Density-matrix bounds for HNSi as Si–N–H bends, (8e, 8o)

The model geometry is linear, with these bond lengths in Å: Si–N 1.56; N–H 1.01. From there the angle Si–N–H is set to θ = 90°, 105°, 120°, 135°, 150°, 165° and 180°. At each point H is the Coulomb Hamiltonian of 8 electrons in the 8 natural orbitals of a ¹A′ CASSCF/cc-pVDZ solution, with 7 inner orbitals (6 a′, 1 a″) kept full. This finite model is defined by its integrals in double precision, and its lower bounds say nothing about the continuum.

Orbitals at 165° (Cs labels; main atomic weights):
1 (a′): σ(Si–N, N–H); N 2s 66%, Si 3p 19%
2 (a′): σ(Si–N, N–H); N 2p 64%, H 1s 24%
3 (a′): in-plane π(Si–N); N 2p 72%, Si 3p 26%
4 (a″): π(Si–N); N 2p 72%, Si 3p 27%
5 (a″): π*(Si–N); Si 3p 57%, N 2p 25%, non-valence 18%
6 (a′): in-plane π*(Si–N); Si 3p 57%, N 2p 25%, non-valence 18%
7 (a′): σ*(N–H); H 1s 60%, N 2p 22%
8 (a′): σ*(Si–N); Si 3p 48%, N 2s 16%, non-valence 12%

E(θ) is H's lowest singlet eigenvalue, in millihartree (mEh) from −343.931 hartree. The correlation energy will mean its depth below the restricted Hartree–Fock solution of H that is reached from Φ, the closed-shell determinant of these orbitals with most weight in that state. How do the lower bounds hold up along this path, and do MP2 or coupled cluster fall below them?

Energy bounds are rounded outwards (lower ones down, upper ones up), and MP2, CCSD and CCSD(T) energies towards E. The bounds' gaps, and the percentages that follow, come from the printed numbers.

⟨H⟩ is linear in the one- and two-electron density matrices (the moments), so its minimum under conditions that every state obeys is a lower bound, here certified in interval arithmetic. The minimizing moments are called the optimum. With annihilators a, occupations n = a†a and their total N, ⟨B†B⟩ ≥ 0 for any linear combination B of monomials aa (D), a†a† (Q) or a†a (G). For aaa (T1) or a†aa (T2), the three-electron terms cancel in ⟨B†B + BB†⟩ ≥ 0. The moments are spin-invariant, and obey the sum rules ⟨X(N − 8)⟩ = ⟨XS_z⟩ = 0 for X = 1 or a†a.

Full CI gives the trial state Ψ (¹A′), which is numerically exact, so the gaps below are the lower bounds' own slack.
θ | natural occupations | weight of Φ | correlation energy | E ≤
90° | 1.98 1.97 1.97 1.95 0.05 0.03 0.03 0.02 | 0.94 | 127 | −91.226
105° | 1.98 1.97 1.96 1.95 0.05 0.04 0.02 0.02 | 0.94 | 130 | −104.733
120° | 1.98 1.97 1.96 1.95 0.05 0.04 0.02 0.02 | 0.93 | 133 | −116.063
135° | 1.98 1.97 1.95 1.95 0.05 0.05 0.02 0.02 | 0.93 | 135 | −125.146
150° | 1.98 1.98 1.95 1.95 0.05 0.05 0.02 0.02 | 0.93 | 136 | −131.793
165° | 1.98 1.98 1.95 1.95 0.05 0.05 0.02 0.02 | 0.93 | 136 | −135.889
180° | 1.98 1.98 1.95 1.95 0.05 0.05 0.02 0.02 | 0.93 | 136 | −137.283

Lower bounds, with each gap as a share of the correlation energy:
θ | DQ | DQG | DQG+T1 | DQG+T1+T2
90° | −963 (686%) | −104.71 (11%) | −96.13 (3.9%) | −91.785 (0.44%)
105° | −991 (682%) | −118.56 (11%) | −109.74 (3.9%) | −105.345 (0.47%)
120° | −1007 (670%) | −129.88 (10%) | −121.12 (3.8%) | −116.726 (0.50%)
135° | −1015 (659%) | −138.95 (10%) | −130.21 (3.8%) | −125.843 (0.52%)
150° | −1020 (653%) | −145.62 (10%) | −136.83 (3.7%) | −132.508 (0.53%)
165° | −1023 (652%) | −149.76 (10%) | −140.91 (3.7%) | −136.612 (0.53%)
180° | −1023 (651%) | −151.17 (10%) | −142.29 (3.7%) | −138.009 (0.53%)
mean seconds | 0.1 | 0.2 | 0.5 | 3.9

Next is the DQG optimum, uncertified. An eigenvalue is the least value of a condition's mean square over B with coefficients of norm 1 (– if above −10⁻⁵).
θ | DQG gap | largest difference from Ψ's occupations | T1 eigenvalue | T2 eigenvalue | gap closed by T1
90° | 13.484 | 0.0081 | −0.0077 | −0.011 | 64%
105° | 13.827 | 0.0081 | −0.0078 | −0.011 | 64%
120° | 13.817 | 0.0077 | −0.0079 | −0.011 | 63%
135° | 13.804 | 0.0073 | −0.0079 | −0.011 | 63%
150° | 13.827 | 0.0069 | −0.0078 | −0.011 | 64%
165° | 13.871 | 0.0067 | −0.0077 | −0.011 | 64%
180° | 13.887 | 0.0066 | −0.0077 | −0.011 | 64%

At 90°, Ψ has the leading weights |22220000⟩ 0.940, |22202000⟩ 0.013, |22111100⟩ 0.0086 (digits are occupations of that point's natural orbitals, in order). The DQG optimum violates T1, for example on orbitals 1, 2 [σ(Si–N, N–H)], 4 [π(Si–N)] and 7, 8 [σ*(Si–N, N–H)]. Take B₁ = a₇↑a₄↑a₁↑ and B₂ = a₈↑a₄↑a₂↑ (braces are anticommutators).
rounded mean of | Ψ | DQG
{B₁†, B₁} = n₁↑n₄↑n₇↑ + (1−n₁↑)(1−n₄↑)(1−n₇↑) = 1 − n₁↑ − n₄↑ − n₇↑ + n₁↑n₄↑ + n₁↑n₇↑ + n₄↑n₇↑ | 0.0104 | 0.0109
{B₂†, B₂} = n₂↑n₄↑n₈↑ + (1−n₂↑)(1−n₄↑)(1−n₈↑) | 0.0071 | 0.0033
{B₁†, B₂} = [n₄↑ + (1−n₄↑)]a†₁↑a†₇↑a₈↑a₂↑ = a†₁↑a†₇↑a₈↑a₂↑ | 0.0074 | 0.0078
In the last column the cross term's size exceeds the Cauchy–Schwarz limit √(0.0109×0.0033) = 0.0060. For B = B₁ − 2B₂, ⟨B†B + BB†⟩ = 0.0109 + 4×0.0033 − 4×0.0078 = −0.0071, against 0.0092 in Ψ. Alone, this 2×2 block, the better of two tried, gives E ≥ −104.58, closing 1.0% of the gap.

At 165°, Ψ has the leading weights |22220000⟩ 0.932, |22111100⟩ 0.014, |22202000⟩ 0.011. The DQG optimum violates T1, for example on orbitals 2 [σ(Si–N, N–H)], 7 [σ*(N–H)] and 8 [σ*(Si–N)]. Take B₁ = a₇↓a₇↑a₂↑ and B₂ = a₈↑a₇↓a₂↑.
rounded mean of | Ψ | DQG
{B₁†, B₁} = n₂↑n₇↑n₇↓ + (1−n₂↑)(1−n₇↑)(1−n₇↓) = 1 − n₂↑ − n₇↑ − n₇↓ + n₂↑n₇↑ + n₂↑n₇↓ + n₇↑n₇↓ | 0.0068 | 0.0044
{B₂†, B₂} = n₂↑n₇↓n₈↑ + (1−n₂↑)(1−n₇↓)(1−n₈↑) | 0.0023 | −0.0003
{B₁†, B₂} = −[n₂↑n₇↓ − (1−n₂↑)(1−n₇↓)]a†₇↑a₈↑ = (1 − n₂↑ − n₇↓)a†₇↑a₈↑ | −0.0034 | −0.0031
The last column's −0.0003 for B₂ is already impossible, and the cross term makes it worse. For B = B₁ + 2B₂, ⟨B†B + BB†⟩ = 0.0044 − 4×0.0003 − 4×0.0031 = −0.0092, against 0.0024 in Ψ. Alone, this 2×2 block gives E ≥ −149.47, closing 2.1% of the gap.

That optimum also violates T2, for example on orbitals 1, 2 [σ(Si–N, N–H)], 4 [π(Si–N)], 5 [π*(Si–N)] and 7 [σ*(N–H)]. Take B₁ = a†₄↑a₂↑a₁↑ and B₂ = a†₅↑a₇↑a₂↑.
rounded mean of | Ψ | DQG
{B₁†, B₁} = n₁↑n₂↑(1−n₄↑) + (1−n₁↑)(1−n₂↑)n₄↑ = n₄↑ + n₁↑n₂↑ − n₁↑n₄↑ − n₂↑n₄↑ | 0.0234 | 0.0263
{B₂†, B₂} = n₂↑(1−n₅↑)n₇↑ + (1−n₂↑)n₅↑(1−n₇↑) | 0.0049 | 0.0009
{B₁†, B₂} = −[n₂↑ + (1−n₂↑)]a†₁↑a†₅↑a₇↑a₄↑ = −a†₁↑a†₅↑a₇↑a₄↑ | 0.0068 | 0.0079
In the last column the cross term's size exceeds the Cauchy–Schwarz limit √(0.0263×0.0009) = 0.0049. For B = B₁ − 3B₂, ⟨B†B + BB†⟩ = 0.0263 + 9×0.0009 − 6×0.0079 = −0.0130, against 0.0267 in Ψ. Alone, this 2×2 block gives E ≥ −149.70, closing 0.4% of the gap.

At 180°, where the DQG gap is largest in mEh, Ψ has the leading weights |22220000⟩ 0.932, |22111100⟩ 0.014, |22022000⟩ 0.011. The DQG optimum violates T1, for example on orbitals 2 [σ(Si–N, N–H)], 7 [σ*(N–H)] and 8 [σ*(Si–N)]. For B = a₈↑a₇↓a₂↑, {B†, B} = n₂↑n₇↓n₈↑ + (1−n₂↑)(1−n₇↓)(1−n₈↑) = 1 − n₂↑ − n₇↓ − n₈↑ + n₂↑n₇↓ + n₂↑n₈↑ + n₇↓n₈↑ has the mean 0.0014 in Ψ, but −0.0015 in that optimum. Alone, this inequality gives E ≥ −151.05, closing 0.9% of the gap.

That optimum also violates T2, for example on orbitals 1, 2 [σ(Si–N, N–H)], 3 [π(Si–N)], 5 [π*(Si–N)] and 7 [σ*(N–H)]. Take B₁ = a†₃↑a₂↑a₁↑ and B₂ = a†₅↑a₇↑a₂↑.
rounded mean of | Ψ | DQG
{B₁†, B₁} = n₁↑n₂↑(1−n₃↑) + (1−n₁↑)(1−n₂↑)n₃↑ = n₃↑ + n₁↑n₂↑ − n₁↑n₃↑ − n₂↑n₃↑ | 0.0233 | 0.0264
{B₂†, B₂} = n₂↑(1−n₅↑)n₇↑ + (1−n₂↑)n₅↑(1−n₇↑) | 0.0064 | 0.0015
{B₁†, B₂} = −[n₂↑ + (1−n₂↑)]a†₁↑a†₅↑a₇↑a₃↑ = −a†₁↑a†₅↑a₇↑a₃↑ | −0.0084 | −0.0095
In the last column the cross term's size exceeds the Cauchy–Schwarz limit √(0.0264×0.0015) = 0.0063. For B = B₁ + 2B₂, ⟨B†B + BB†⟩ = 0.0264 + 4×0.0015 − 4×0.0095 = −0.0056, against 0.0153 in Ψ. Alone, this 2×2 block gives E ≥ −151.11, closing 0.4% of the gap.

MP2, CCSD (iterated from the CISD amplitudes) and CCSD(T) are floating-point values for the same H, on the restricted Hartree–Fock solution that Φ relaxes to. A ? means that the printed bounds do not decide. Unmarked values lie above E.
θ | HOMO–LUMO gap (hartree) | MP2 | CCSD | CCSD(T)
90° | 0.77 | −91.47 ? | −89.81 | −90.21
105° | 0.78 | −104.930 ? | −103.23 | −103.64
120° | 0.79 | −116.34 ? | −114.49 | −114.88
135° | 0.79 | −125.52 ? | −123.56 | −123.90
150° | 0.80 | −132.22 ? | −130.23 | −130.51
165° | 0.81 | −136.33 ? | −134.35 | −134.58
180° | 0.81 | −137.73 ? | −135.75 | −135.97
None of the values shown falls below a lower bound.

One point's lower bound and another's upper bound enclose E(90°) − E(180°), which the trial energies put at 46.057.
conditions | at least | at most | width over that
DQG | −104.71 − (−137.283) = 32.573 | −91.226 − (−151.17) = 59.944 | 59%
DQG+T1 | −96.13 − (−137.283) = 41.153 | −91.226 − (−142.29) = 51.064 | 22%
DQG+T1+T2 | −91.785 − (−137.283) = 45.498 | −91.226 − (−138.009) = 46.783 | 2.8%
DQG+T1+T2 proves that 180° is the lowest of these points in this orbital space, whereas DQG+T1 cannot rule out 165°.